Sturmian bounds for H₆⁵⁺ as a piece of the face-centred cubic lattice

Nuclei 1–6, each of charge 1, are fixed at (0,1,0), (1,1,1), (2,0,1), (2,1,2), (3,1,1) and (4,2,1), in units of 1/√2. An electron in ℝ³, at distances r₁, …, r₆ from them, has H = −½Δ − 1/r₁ − … − 1/r₆ in atomic units. We enclose its ground energy E.

Bounds are rounded outwards (lower ones down, upper ones up), and the ratios Mv/v up for E's lower bound and down for its upper one. Gaps and percentages of −E come from the printed bounds.

The point group C₂ makes the sites within {1,6}, {2,5} and {3,4} equivalent. The table gives the distances Rᵢⱼ, the potential of the other charges Zⱼ, and ⟨H⟩ (rounded up) in each nucleus's own 1s orbital. Distances, overlaps and matrices are shown rounded, but used unrounded.
site | to 1 | to 2 | to 3 | to 4 | to 5 | to 6 | Σ Zⱼ/Rᵢⱼ | 1s energy
1 | 0 | 1 | 1.73 | 2 | 2.24 | 3 | 2.86 | −2.99
2 | 1 | 0 | 1 | 1 | 1.41 | 2.24 | 4.15 | −3.72
3 | 1.73 | 1 | 0 | 1 | 1 | 2 | 4.08 | −3.68
Site 2 gives E ≤ −3.72, and merging all 6 units of charge gives E ≥ −18.

In the inner product of −½Δ + k²/2, k/rᵢ = Σₙ Pᵢₙ/n, where Pᵢₙ projects on the n² Sturmians of shell n about site i (hydrogen orbitals, all with exponent k). So H ≥ −k²/2 exactly when K = Σ ZᵢPᵢₙ/n is at most k (Birman–Schwinger). Past shell N, replacing 1/n by 1/(N+1) raises K and gives a lower bound on E, while replacing it by 0 gives an upper bound. As Σₙ Pᵢₙ = 1, either leaves a finite matrix.

For N = 1, K ≤ 3 + ½Σ ZᵢPᵢ₁, and that sum's nonzero eigenvalues are those of Mᵢⱼ = S(Rᵢⱼ)Zⱼ, with the overlap S(R) = (1+kR)e^(−kR). For a positive v, the top one lies between the least and greatest (Mv)ᵢ/vᵢ (Collatz–Wielandt). At k = 3.7, S(1) = 0.116, S(1.41) = 0.033, S(1.73) = 0.012, S(2) = 0.0051, S(2.24) = 0.0024 and the rest are under 0.0005. Here are M, with its columns summed over equivalent sites, and a v:
M | 1,6 | 2,5 | 3,4 | v | Mv/v
1 | 1.000 | 0.119 | 0.017 | 1 | 1.137
2 | 0.119 | 1.033 | 0.232 | 1 | 1.385
3 | 0.017 | 0.232 | 1.116 | 1 | 1.366
So K ≤ 3 + 1.385/2 ≤ 3.7, and E ≥ −6.845.
For the upper bound, K ≥ Σ ZᵢPᵢ₁. At k = 2.15, S(1) = 0.367, S(1.41) = 0.193, S(1.73) = 0.114, S(2) = 0.072, S(2.24) = 0.047 and S(3) = 0.012. Here are M, with its columns summed over equivalent sites, and a v:
M | 1,6 | 2,5 | 3,4 | v | Mv/v
1 | 1.012 | 0.414 | 0.186 | 9 | 2.166
2 | 0.414 | 1.193 | 0.734 | 17 | 2.189
3 | 0.186 | 0.734 | 1.367 | 18 | 2.152
So K reaches 2.152 ≥ 2.15, and E ≤ −2.31125.

More shells, with k tuned, give these bounds in interval arithmetic. Only functions invariant under C₂ are needed, as the ground state is positive.
N | functions | tail 6/(N+1) | lower | upper | gap/(−E) | time
1 | 3 | 3 | −6.75 | −2.33 | 93% | 30 ms
2 | 15 | 2 | −5.15 | −3.61 | 32% | 20 ms
3 | 42 | 3/2 | −4.87 | −4.31 | 12% | 30 ms
4 | 90 | 6/5 | −4.81 | −4.61 | 4.2% | 40 ms
6 | 273 | 6/7 | −4.779 | −4.748 | 0.65% | 0.1 s
8 | 612 | 2/3 | −4.775 | −4.762 | 0.27% | 0.6 s
12 | 1950 | 6/13 | −4.7715 | −4.7675 | 0.084% | 6.9 s
From N = 8 to 12 the gap falls like N^−2.9. The upper bound passes site 2's −3.72 by N = 3. An uncertified Ritz calculation in 294 Gaussians gives −4.7699.

A cut only misprices the weight beyond it. Here, uncertified, are the N = 12 trial state's weights ⟨Pᵢₙ⟩ in percent, the Gaussians' ⟨1/rᵢ⟩ = −∂E/∂Zᵢ, and the same derivative of the N = 2 lower bound.
site | n=1 | 2 | 3 | 4 | 5 | 6 | n>6 | ⟨1/rᵢ⟩ | at N=2
1 | 2.9 | 13.1 | 30.3 | 31.6 | 14.4 | 3.8 | 3.9 | 0.631 | 0.862
2 | 30.3 | 40.1 | 23.5 | 3.9 | 1.0 | 0.4 | 0.8 | 1.20 | 1.37
3 | 34.4 | 45.6 | 17.2 | 1.1 | 0.8 | 0.3 | 0.6 | 1.28 | 1.48
So ⟨−½Δ⟩ ≈ −4.770 + 2×0.631 + 2×1.20 + 2×1.28 ≈ 1.5. Cutting only some sites from 8 shells to 2 drops the lower bound from −4.775 to −5.051 for {1,6} (5.8% of −E), −4.809 for {2,5} (0.71%) and −4.795 for {3,4} (0.42%).

Changing the charge of {2,5}, at N = 8:
charge | E
0.25 | [−3.0976, −3.0891]
0.5 | [−3.6296, −3.6211]
0.75 | [−4.1884, −4.1790]
1 | [−4.775, −4.762]
1.25 | [−5.388, −5.371]
1.5 | [−6.031, −6.007]
E is concave in it, with slope −2⟨1/r₂⟩. So the chords from 1 to 0.75 and 1.25 prove 1.1 ≤ ⟨1/r₂⟩ ≤ 1.26.